A one-dimensional cluster A₃B₃ with contact forces

The real line holds three bosons A of mass 2 and three bosons B of mass 1. H = Σpᵢ²/2mᵢ + Σgᵢⱼδ(xᵢ − xⱼ) over 15 pairs (ħ = 1), where g(AA) = −1, g(AB) = −3 and g(BB) = −4. Is A₃B₃ stable, and where is the bottom E of its spectrum?

Decimal bounds, including those on the margin of stability, are rounded outwards (lower ones down, upper ones up). Percentages come from the printed bounds.

A pair of reduced mass μ has the cusp exp(−κ|x|), with κ = −μg: κ(AA) = 1 × 1 = 1, κ(AB) = 3 × 2/3 = 2 and κ(BB) = 4 × 1/2 = 2. So A₂ is bound at −½ × 1 × 1 = −1/2, AB is bound at −½ × 2 × 3 = −3 and B₂ is bound at −½ × 2 × 4 = −4.

Hall–Post: the internal kinetic energy is the sum of the pairs' relative ones with weights (mᵢ + mⱼ)/9, and each weight divides that pair's energy. That gives E ≥ −3 × (1/2)/(4/9) − 9 × 3/(1/3) − 3 × 4/(2/9) = −1107/8 = −138.3750.

Barta: E is at least the least Hψ/ψ of any positive ψ. The product ψ of the 15 cusps cancels every δ, and decays in each gap at the rate a = Σκ of the pairs spanning it. With vᵢ = −∂ᵢ ln ψ/mᵢ, the ten orderings up to reflection have
ordering | a | v | Hψ/ψ = −Σ½mv² | probability
AAABBB | 8, 14, 18, 16, 10 | −4, −3, −2, 2, 6, 10 | −99 | 4/49
AABABB | 8, 14, 16, 16, 10 | −4, −3, −2, 0, 6, 10 | −95 | 9/98
AABBAB | 8, 14, 16, 14, 10 | −4, −3, −2, 2, 2, 10 | −83 | 36/343
AABBBA | 8, 14, 16, 14, 8 | −4, −3, −2, 2, 6, 4 | −63 | 45/343
ABAABB | 8, 14, 16, 16, 10 | −4, −6, −1, 0, 6, 10 | −103 | 9/98
ABABAB | 8, 14, 16, 14, 10 | −4, −6, −1, 2, 2, 10 | −91 | 36/343
ABABBA | 8, 14, 16, 14, 8 | −4, −6, −1, 2, 6, 4 | −71 | 45/343
ABBAAB | 8, 14, 16, 14, 10 | −4, −6, −2, 1, 2, 10 | −91 | 36/343
BAAABB | 10, 14, 16, 16, 10 | −10, −2, −1, 0, 6, 10 | −123 | 18/245
BAABAB | 10, 14, 16, 14, 10 | −10, −2, −1, 2, 2, 10 | −111 | 144/1715
The least value, in BAAABB, proves E ≥ −123. The probabilities go as 1/Πa, and averaging gives E ≤ −154377/1715 ≤ −90.0157.

The v need not be a gradient. Squaring ∂ᵢ + mᵢvᵢ proves E ≥ −max Σ½mv² whenever the separation speeds of two neighbours, before and after their exchange, add up to at least −2g: 2 for AA, 6 for AB and 8 for BB. The optimum rounds to this, with v reversed and negated in mirror images.
ordering | v | Σ½mv²
AAABBB | −3.88, −2.88, −1.88, 1.76, 5.76, 9.76 | 92.6496
AABABB | −4.26, −3.26, −1.63, 0.73, 5.61, 9.61 | 92.54865
AABBAB | −4.56, −3.56, −1.87, 2.13, 3.25, 9.44 | 92.6034
AABBBA | −4.82, −3.82, −2.06, 1.94, 5.94, 5.75 | 92.5327
ABAABB | −4.67, −4.97, −0.6, 0.4, 5.34, 9.34 | 92.55495
ABABAB | −4.97, −5.27, −0.96, 1.93, 2.99, 9.21 | 92.72355
ABABBA | −5.24, −5.5, −1.26, 1.74, 5.74, 5.52 | 92.6282
ABBAAB | −5.23, −5.48, −1.48, 1.63, 2.63, 8.89 | 92.55315
BAAABB | −8.27, −1.97, −0.97, 0.03, 5.04, 9.04 | 92.58075
BAABAB | −8.62, −2.32, −1.32, 1.68, 2.67, 8.92 | 92.6003
In BAAABB, for instance, BA has 6.3 − 0.3 = 6 with ABAABB, AA has 2 × 1 = 2, AB has 5.01 + 0.99 = 6 with BAABAB and BB has 2 × 4 = 8. Hence E ≥ −92.72355.

For an upper bound, let the rate in a gap depend freely on the two groups that it separates: a = 9.4 for A–A₂B₃, 9.3 for B–A₃B₂, 15.3 for A₂–AB₃, 14.8 for AB–A₂B₂, 15.2 for B₂–A₃B, 17.7 for A₃–B₃ and 16.7 for A₂B–AB₂.
ordering | probability, rounded to sum to 1 | v | Σ½mv² | contacts Σga
AAABBB | 0.0915 | −4.7, −2.95, −1.2, 2.5, 5.9, 9.3 | 96.01 | −9.4 − 15.3 − 53.1 − 60.8 − 37.2 = −175.8
AABABB | 0.0970 | −4.7, −2.95, −1.4, 0.75, 5.9, 9.3 | 92.99 | −9.4 − 45.9 − 50.1 − 45.6 − 37.2 = −188.2
AABBAB | 0.0996 | −4.7, −2.95, −1.4, 1.9, 2.75, 9.3 | 84.39 | −9.4 − 45.9 − 66.8 − 44.4 − 27.9 = −194.4
AABBBA | 0.0985 | −4.7, −2.95, −1.4, 1.9, 5.4, 4.7 | 70.25 | −9.4 − 45.9 − 66.8 − 59.2 − 28.2 = −209.5
ABAABB | 0.1002 | −4.7, −5.4, −0.95, 0.75, 5.9, 9.3 | 98.79 | −28.2 − 44.4 − 16.7 − 45.6 − 37.2 = −172.1
ABABAB | 0.1030 | −4.7, −5.4, −0.95, 1.9, 2.75, 9.3 | 90.19 | −28.2 − 44.4 − 50.1 − 44.4 − 27.9 = −195
ABABBA | 0.1018 | −4.7, −5.4, −0.95, 1.9, 5.4, 4.7 | 76.05 | −28.2 − 44.4 − 50.1 − 59.2 − 28.2 = −210.1
ABBAAB | 0.1030 | −4.7, −5.4, −1.9, 0.95, 2.75, 9.3 | 90.19 | −28.2 − 59.2 − 50.1 − 14.8 − 27.9 = −180.2
BAAABB | 0.1013 | −9.3, −2.75, −0.95, 0.75, 5.9, 9.3 | 112.9 | −27.9 − 14.8 − 16.7 − 45.6 − 37.2 = −142.2
BAABAB | 0.1041 | −9.3, −2.75, −0.95, 1.9, 2.75, 9.3 | 104.3 | −27.9 − 14.8 − 50.1 − 44.4 − 27.9 = −165.1
The unrounded entries give E ≤ −91.5658, and sums of 3, 8 and 24 such functions, which lack in–out correlation between identical particles, give −91.6655, −91.7641 and −91.8175 (1.2 s).

Against E ≤ −91.8175, relative gaps are 51% for Hall–Post, 34% for Barta and 0.85% for the unrounded v, whose bound is −92.5980 (20 ms). Uncertified, the optimum's multipliers (and the trial state) give probability 0.118 (0.107) to BAABAB, 0.119 (0.103) to BAAABB and 0.100 (0.103) to ABBAAB, the trial state's three likeliest orderings, while ⟨δ⟩ is 4.09 (4.25) for AA, 4.46 (4.41) for AB and 4.37 (4.30) for BB.

The same bound on the fragments gives thresholds of at least −60.6626 for A + A₂B₃, at least −45.4883 for B + A₃B₂, at least −35.7175 for A₂ + AB₃, at least −30.1388 for AB + A₂B₂, at least −21.8258 for A₂B + AB₂, at least −20.6094 for B₂ + A₃B and −18 for A₃ + B₃. So A₃B₃ is stable, by at least 31.1549, or about 34% of |E|.